Two-sided bounds for a Dirac particle in a charge screened by an exponential cloud

In the continuum in three dimensions (ħ = c = 1, unit mass), the radial Dirac equations are G′ + κG/r = (1 + E − V)F and F′ − κF/r = (1 − E + V)G, with V = −0.3(1/r + 0.01)e^(−0.02r). The less singular solution is taken at r = 0. Bound the lowest level above −1 for κ = −3 (3d5/2), κ = 2 (3d3/2) and κ = −4 (4f7/2). Errors are relative to the binding energy 1 − E.

Bounds are rounded outwards (lower ones down, upper ones up). Errors come from the printed numbers.

Eliminating F shows that Q = ∫[(G′ + κG/r)²/(1 + E − V) + (1 − E + V)G²] dr vanishes on an eigenfunction. Its denominator is positive for E > −1, as V ≤ 0. Completing the square with any guess y(r) for −F/G gives Q ≥ ∫(1 + y²)(L − E)G² dr, where L = V + (1 − y² + y′ − 2κy/r)/(1 + y²). So E ≥ inf L. Since Q falls as E rises, any G with Q < 0 at a trial energy under 1 puts a level below it (Talman's minimax). Averages are taken in G². From a simple start, and with coefficients from convex optimization, each step adds the term that does best and can be rounded and proved in interval arithmetic, with near ties going to the shorter formula. A few of the others, picked by rank, are compared with it, using unrounded and uncertified optima. The tables give L at a few radii, the lower bound's error, and the time to round and prove it. Errors are measured from the middle of a validated node count's interval.

Take κ = −3 (3d5/2). As V ≥ −0.3/r, E ≥ √(1 − (0.3/3)²) ≥ 0.99498 (128%).
1. With y = 0.0502, L = V + (0.99747996 + 0.3012/r)/1.00252004 ≥ 0.99497, tightest at r = ∞.
2. Adding r/(100 + r) removes 97% of the error. That gain would be 99% as large with e^(−0.01r) and 68% with r/√(4 + r²). With y = 0.054 − 0.021r/(100 + r), y′ + 6y/r = 0.324/r − 0.042(350 + 3r)/(100 + r)² and L ≥ 0.997727, tightest at r ≈ 30.
3. Adding e^(−0.02r) removes 98% of the error. That gain would be 99% as large with r e^(−0.01r) and 32% with 1/(10 + r). With y = 0.073 − 0.05086r/(100 + r) − 0.022583e^(−0.02r), y′ + 6y/r = 0.438/r − 0.10172(350 + 3r)/(100 + r)² + 0.00045166(r − 300)e^(−0.02r)/r and L ≥ 0.9977973, tightest at r ≈ 22 and 51.
4. Adding r/(10000 + r²) removes 95% of the error. That gain would be 99.6% as large with e^(−0.05r) and 41% with 1/(10 + r). With y = 0.0766 − 0.05096r/(100 + r) − 0.0264265e^(−0.02r) − 0.5352r/(10000 + r²), y′ + 6y/r = 0.4596/r − 0.10192(350 + 3r)/(100 + r)² + 0.00052853(r − 300)e^(−0.02r)/r − 2.676(14000 + r²)/(10000 + r²)² and L ≥ 0.997798583, tightest at r ≈ 38 and 71.
A node count gives 0.9977986497 < E < 0.9977986498.
step | L(10) | L(22) | L(34) | L(50) | L(80) | error | time
1 | 0.99800 | 0.99791 | 0.99782 | 0.99767 | 0.99737 | 128% | 20 ms
2 | 0.998567 | 0.997775 | 0.997735 | 0.997815 | 0.997934 | 3.3% | 0.1 s
3 | 0.9978243 | 0.9977974 | 0.9977982 | 0.9977973 | 0.9978090 | 0.061% | 0.2 s
4 | 0.99780035 | 0.997798627 | 0.997798595 | 0.997798632 | 0.997798693 | 0.0030% | 0.4 s
G = r³ e^(−0.097r) has ⟨V⟩ ≈ −0.006893444 and ⟨0.097²/(1.9978001 − V)⟩ ≈ 0.004693506, whose sum is below −0.0021999, so E ≤ 0.9978001 (0.066%). G = r^2.9 e^(−0.094r) has ⟨V⟩ ≈ −0.0069185900 and ⟨(0.1/r + 0.094)²/(1.99779903 − V)⟩ ≈ 0.0047176158, whose sum is below −0.00220097, so E ≤ 0.99779903 (0.017%). The Schrödinger equation gives about 0.9978099, rest mass included, which these bounds exclude even without the node count.

Take κ = 2 (3d3/2).
1. With y = −0.27 + 0.29r/√(400 + r²), y′ − 4y/r = 1.08/r − 1.16(300 + r²)/(400 + r²)^(3/2) and L ≥ 0.99741, tightest at r ≈ 15 and 40.
2. Adding r/(4 + r²) removes 57% of the error. That gain would be 93% as large with r e^(−0.5r). With y = −0.1 + 0.134r/√(400 + r²) − 1.3r/(4 + r²), y′ − 4y/r = 0.4/r − 0.536(300 + r²)/(400 + r²)^(3/2) + 1.3(12 + 5r²)/(4 + r²)² and L ≥ 0.99762, tightest at r ≈ 18 and 38.
3. Adding r/(25 + r²) removes 69% of the error. That gain would be 93% as large with r/√(4 + r²). With y = −0.08 + 0.1137r/√(400 + r²) − 3.1r/(4 + r²) + 1.6753r/(25 + r²), y′ − 4y/r = 0.32/r − 0.4548(300 + r²)/(400 + r²)^(3/2) + 3.1(12 + 5r²)/(4 + r²)² − 8.3765(15 + r²)/(25 + r²)² and L ≥ 0.997728, tightest at r ≈ 15, 35 and ∞.
A node count gives 0.997775524 < E < 0.997775525.
step | L(10) | L(22) | L(34) | L(50) | L(80) | error | time
1 | 0.99958 | 0.99761 | 0.99745 | 0.99749 | 0.99802 | 16% | 0.1 s
2 | 1.00011 | 0.99766 | 0.99763 | 0.99767 | 0.99787 | 7.0% | 0.2 s
3 | 0.998207 | 0.997764 | 0.997729 | 0.997797 | 0.998012 | 2.1% | 0.4 s
G = r³ e^(−0.098r) has ⟨V⟩ ≈ −0.006990292 and ⟨(5/r − 0.098)²/(1.9977775 − V)⟩ ≈ 0.004767705, whose sum is below −0.0022225, so E ≤ 0.9977775 (0.089%). G = r^2.88 e^(−0.0941r) has ⟨V⟩ ≈ −0.0069944355 and ⟨(4.88/r − 0.0941)²/(1.99777584 − V)⟩ ≈ 0.0047702672, whose sum is below −0.00222416, so E ≤ 0.99777584 (0.014%).

Take κ = −4 (4f7/2). As V ≥ −0.3/r, E ≥ √(1 − (0.3/4)²) ≥ 0.99718 (919%).
1. With y = 0.0121 + 0.0284e^(−0.005r), y′ + 8y/r = 0.0968/r + 0.000142(1600/r − 1)e^(−0.005r) and L ≥ 0.999704, tightest at r ≈ 58.
2. Adding e^(−0.02r) removes 97% of the error. That gain would be 98% as large with r e^(−0.01r). With y = 0.0112 + 0.03134e^(−0.005r) − 0.004833e^(−0.02r), y′ + 8y/r = 0.0896/r + 0.0001567(1600/r − 1)e^(−0.005r) + 0.00009666(r − 400)e^(−0.02r)/r and L ≥ 0.99972287, tightest at r ≈ 42 and 90.
3. Adding r e^(−0.01r) removes 67% of the error. That gain would be 93% as large with r/√(2500 + r²). With y = 0.011765 + 0.0344e^(−0.005r) − 0.00861e^(−0.02r) − 0.00005145r e^(−0.01r), y′ + 8y/r = 0.09412/r + 0.000172(1600/r − 1)e^(−0.005r) + 0.0001722(r − 400)e^(−0.02r)/r + 0.0000005145(r − 900)e^(−0.01r) and L ≥ 0.9997232, tightest at r ≈ 46 and 85.
A node count gives 0.999723359 < E < 0.999723360.
step | L(30) | L(45) | L(68) | L(99) | L(200) | error | time
1 | 0.999808 | 0.999716 | 0.999708 | 0.999727 | 0.999751 | 7.0% | 0.1 s
2 | 0.99972390 | 0.99972290 | 0.99972308 | 0.99972296 | 0.9997422 | 0.18% | 0.2 s
3 | 0.99972333 | 0.99972322 | 0.99972322 | 0.99972326 | 0.99973326 | 0.058% | 0.4 s
G = r⁴ e^(−0.065r) has ⟨V⟩ ≈ −0.002379184 and ⟨0.065²/(1.9997311 − V)⟩ ≈ 0.002110275, whose sum is below −0.0002689, so E ≤ 0.9997311 (2.8%). G = r^3.47 e^(−0.0557r) has ⟨V⟩ ≈ −0.002339627 and ⟨(0.53/r + 0.0557)²/(1.9997255 − V)⟩ ≈ 0.002065054, whose sum is below −0.0002745, so E ≤ 0.9997255 (0.77%).

Without the node counts, the best bounds above put E(2) − E(−3) between −0.000072 and −0.000022, which fixes the sign of this spin–orbit splitting, and E(−4) − E(2) between 0.001947 and 0.001998.